Two-electron density-matrix bounds for CNO with N–O at 2 Å, (9e, 8o)

The model geometry is linear, with these bond lengths in Å: C–N 1.21; N–O 1.20. From there N–O is set to 2 Å, the pieces moving rigidly. H is the Coulomb Hamiltonian of 9 electrons in the 8 natural orbitals of a ²B₂ CASSCF/cc-pVDZ solution, with 6 inner orbitals (6 a₁) kept full. This finite model is defined by its integrals in double precision, and its lower bounds say nothing about the continuum.

Orbitals (C2v labels; main atomic weights):
1 (b₁): O 2pπ
2 (b₁): π(C–N); N 2p 66%, C 2p 34%
3 (b₂): π(C–N); N 2p 67%, C 2p 33%
4 (a₁): σ(N–O); O 2p 48%, N 2p 35%
5 (b₂): O 2pπ
6 (a₁): σ*(N–O); O 2p 52%, N 2p 29%
7 (b₁): π*(C–N); C 2p 63%, N 2p 33%
8 (b₂): π*(C–N); C 2p 63%, N 2p 32%

The determinant Φ with occupations |22221000⟩ and unpaired spins up lies at −166.8551 hartree. E is H's lowest doublet eigenvalue, in millihartree (mEh) from there, and −E will be called the correlation energy. How closely does each positivity condition bound E, and what does it forbid?

Energy bounds are rounded outwards (lower ones down, upper ones up). The gaps and percentages that follow come from the printed numbers, and are rounded down where marked ≥.

⟨H⟩ is linear in the one- and two-electron density matrices (the moments), so its minimum under conditions that every state obeys is a lower bound, here certified in interval arithmetic. The minimizing moments are called the optimum. With annihilators a, occupations n = a†a and their total N, ⟨B†B⟩ ≥ 0 for any linear combination B of monomials aa (D), a†a† (Q) or a†a (G). For aaa (T1) or a†aa (T2), the three-electron terms cancel in ⟨B†B + BB†⟩ ≥ 0. With S_z = S = 1/2, the sum rules are ⟨X(N↑ − 5)⟩ = ⟨X(N↓ − 4)⟩ = ⟨XS₊⟩ = 0 for X = 1 or a†a. They fix 10 ↑↑, 20 ↑↓ and 6 ↓↓ electron pairs, and 3, 12 and 6 hole pairs. The 840 distinct moments fill blocks of these sizes.
operators | A₁ | A₂ | B₁ | B₂
D, Q, ΔS_z = 0 | 22 | 18 | 12 | 12
D, Q, ΔS_z = ±1 | 7 | 9 | 6 | 6
G, ΔS_z = 0 | 44 | 36 | 24 | 24
G, ΔS_z = ±1 | 22 | 18 | 12 | 12
T1, ΔS_z = ±1/2 | 50 | 54 | 60 | 60
T1, ΔS_z = ±3/2 | 12 | 18 | 13 | 13
T2, ΔS_z = ±1/2 | 166 | 162 | 204 | 204
T2, ΔS_z = ±3/2 | 50 | 54 | 60 | 60

H couples Φ by V = 233 mEh to a function with occupations |22201200⟩ that lies Δ = 461 above it, so those two alone reach about Δ/2 − √(V² + Δ²/4) = −97. Full CI (602 ²B₂ functions) gives a state Ψ with the leading weights |22221000⟩ 0.752, |22201200⟩ 0.127, |22211100⟩ 0.048, |21121011⟩ 0.017, |20221020⟩ 0.013, |22021002⟩ 0.012 and occupations 1.997, 1.935, 1.933, 1.662, 1.003, 0.341, 0.065, 0.064. Another doublet lies only about 3.8 mEh higher, so an optimum may resemble a mixture of states more than Ψ. Ψ proves E ≤ −192.821 and is numerically exact, so a lower bound's gap to that is its own slack. Among cheaper upper bounds, CISD (75 functions) gives −170, CISDT (253 functions) gives −175.3 and CISDTQ (469 functions) gives −191.98, with excitations counted by orbital occupations.

In the ladder, Pauli caps each spin orbital at one electron. An eigenvalue is the least value of a condition's mean square over B with coefficients of norm 1, and the last column has those below −10⁻⁵ of the next two conditions, at each optimum.
conditions | E ≥ | gap | gap over −E | seconds | eigenvalues
D | −6646 | 6453.179 | 3347% | 0.5 | Q −3.5, G −16
D+Pauli | −6499 | 6306.179 | 3270% | 0.6 | Q −1.0, G −6.3
DQ | −1800 | 1607.179 | 834% | 0.7 | G −1.9, T1 −0.50
DG | −275.4 | 82.579 | 43% | 1.0 | Q −0.24, T1 −0.23
DQG | −214.5 | 21.679 | 11% | 1.4 | T1 −0.038, T2 −0.051
DQG+T1 | −200.40 | 7.579 | 3.9% | 3.0 | T2 −0.012
DQG+T2 | −194.306 | 1.485 | 0.77% | 18 | T1 −0.00049
DQG+T1+T2 | −194.267 | 1.446 | 0.75% | 20 | –

D alone lets orbital 5 [O 2pπ] hold 4.42 electrons, and Pauli closes 2.3% of the D gap.

The D+Pauli optimum violates Q, for example on orbitals 1, 5 [O 2pπ]. For B = a†₁↑a†₅↑, B†B = (1−n₁↑)(1−n₅↑) = 1 − n₁↑ − n₅↑ + n₁↑n₅↑ has the rounded mean 0.000 in Ψ, but −0.994 in that optimum. In all, Q closes 75% of the D+Pauli gap. Imposing this inequality alone gives E ≥ −6259, or 5.1% of the gain from Q. All of Q on these 2 orbitals gives E ≥ −5759, or 16% of that gain.

The DQ optimum violates G, for example on orbitals 1 [O 2pπ] and 8 [π*(C–N)]. For B = a†₁↓a₈↑, B†B = (1−n₁↓)n₈↑ = n₈↑ − n₁↓n₈↑ has the rounded mean 0.000 in Ψ, but −0.579 in that optimum. In all, G closes 99% of the DQ gap. Imposing this inequality alone gains next to nothing. All of G on these 2 orbitals gives E ≥ −1798, or 0.1% of the gain from G.

The DG optimum violates Q, for example on orbital 1 [O 2pπ]. For B = a†₁↑a†₁↓, B†B = (1−n₁↑)(1−n₁↓) = 1 − n₁↑ − n₁↓ + n₁↑n₁↓ has the mean 0.001 in Ψ, but −0.094 in that optimum. In all, Q closes 74% of the DG gap. Imposing this inequality alone gives E ≥ −270.0, or 8.9% of the gain from Q.

The DQG optimum violates T1, for example on orbitals 4 [σ(N–O)] and 6 [σ*(N–O)]. For B = a₆↓a₆↑a₄↓ (braces are anticommutators), {B†, B} = n₄↓n₆↑n₆↓ + (1−n₄↓)(1−n₆↑)(1−n₆↓) = 1 − n₄↓ − n₆↑ − n₆↓ + n₄↓n₆↑ + n₄↓n₆↓ + n₆↑n₆↓ has the mean 0.002 in Ψ, but −0.014 in that optimum. In all, T1 closes 65% of the DQG gap. Imposing this inequality alone gives E ≥ −214.3, or 1.4% of the gain from T1. All of T1 on these 2 orbitals gives E ≥ −214.3, or 1.4% of that gain.

The DQG optimum violates T2, for example on orbitals 3 [π(C–N)], 6 [σ*(N–O)] and 8 [π*(C–N)]. For B = a†₆↓a₈↑a₃↑, {B†, B} = n₃↑(1−n₆↓)n₈↑ + (1−n₃↑)n₆↓(1−n₈↑) = n₆↓ − n₃↑n₆↓ + n₃↑n₈↑ − n₆↓n₈↑ has the mean 0.002 in Ψ, but −0.016 in that optimum. In all, T2 closes 93% of the DQG gap. Imposing this inequality alone gains next to nothing. All of T2 on these 3 orbitals gives E ≥ −214.3, or 1.0% of the gain from T2.

The DQG+T1 optimum violates T2, for example on orbitals 3 [π(C–N)], 4 [σ(N–O)], 5 [O 2pπ] and 6 [σ*(N–O)]. Take B₁ = a†₃↓a₆↓a₄↓, B₂ = a†₅↑a₆↑a₄↓ and B₃ = a†₅↑a₆↓a₄↑.
rounded mean of | Ψ | DQG+T1
{B₁†, B₁} = (1−n₃↓)n₄↓n₆↓ + n₃↓(1−n₄↓)(1−n₆↓) = n₃↓ − n₃↓n₄↓ − n₃↓n₆↓ + n₄↓n₆↓ | 0.0393 | 0.0302
{B₂†, B₂} = n₄↓(1−n₅↑)n₆↑ + (1−n₄↓)n₅↑(1−n₆↑) | 0.0117 | 0.0125
{B₃†, B₃} = n₄↑(1−n₅↑)n₆↓ + (1−n₄↑)n₅↑(1−n₆↓) | 0.0129 | 0.0098
{B₁†, B₂} = −[n₄↓ + (1−n₄↓)]a†₅↑a†₆↓a₆↑a₃↓ = −a†₅↑a†₆↓a₆↑a₃↓ | 0.0053 | 0.0086
{B₁†, B₃} = [n₆↓ + (1−n₆↓)]a†₄↓a†₅↑a₄↑a₃↓ = a†₄↓a†₅↑a₄↑a₃↓ | −0.0062 | −0.0090
{B₂†, B₃} = [(1−n₅↑) + n₅↑]a†₄↓a†₆↑a₆↓a₄↑ = a†₄↓a†₆↑a₆↓a₄↑ | 0.0085 | 0.0080
For B = B₁ − 2B₂ + 2B₃, the last column gives ⟨B†B + BB†⟩ = 0.0302 + 4×0.0125 + 4×0.0098 − 4×0.0086 − 4×0.0090 − 8×0.0080 = −0.0150, against 0.0237 in Ψ. In all, T2 closes 81% of the DQG+T1 gap. Imposing this 3×3 block alone gives E ≥ −200.38, or 0.3% of the gain from T2. All of T2 on these 4 orbitals gives E ≥ −200.26, or 2.3% of that gain.

The optima's moments, here and above, are uncertified. In this selection, n with no arrow counts both spins, and S is an orbital's spin.
rounded mean of | Ψ | DQG+T1+T2 | DQG+T1 | DQG | DQ
n₁ | 1.997 | 1.981 | 1.922 | 1.751 | 1.005
n₂ | 1.935 | 1.930 | 1.912 | 1.857 | 1.364
n₃ | 1.933 | 1.929 | 1.915 | 1.872 | 1.486
n₄ | 1.662 | 1.663 | 1.680 | 1.704 | 1.433
n₅ | 1.003 | 1.016 | 1.062 | 1.213 | 1.005
n₆ | 0.341 | 0.346 | 0.360 | 0.445 | 1.099
n₇ | 0.065 | 0.068 | 0.074 | 0.079 | 0.833
n₈ | 0.064 | 0.067 | 0.073 | 0.078 | 0.775
a†₆↑a†₆↓a₄↓a₄↑ | −0.328 | −0.325 | −0.317 | −0.284 | −0.033
a†₇↑a†₇↓a₂↓a₂↑ | −0.130 | −0.131 | −0.139 | −0.143 | −0.079
a†₈↑a†₈↓a₃↓a₃↑ | −0.126 | −0.127 | −0.134 | −0.141 | −0.105
S₄·S₅ | −0.025 | −0.025 | −0.020 | −0.012 | −0.069
S₅·S₆ | −0.023 | −0.022 | −0.023 | −0.013 | −0.048

So −194.267 ≤ E ≤ −192.821. CISD provably holds at least 170/214.5 ≥ 79.2% of the correlation energy by DQG, and 170/194.267 ≥ 87.5% by DQG+T1+T2.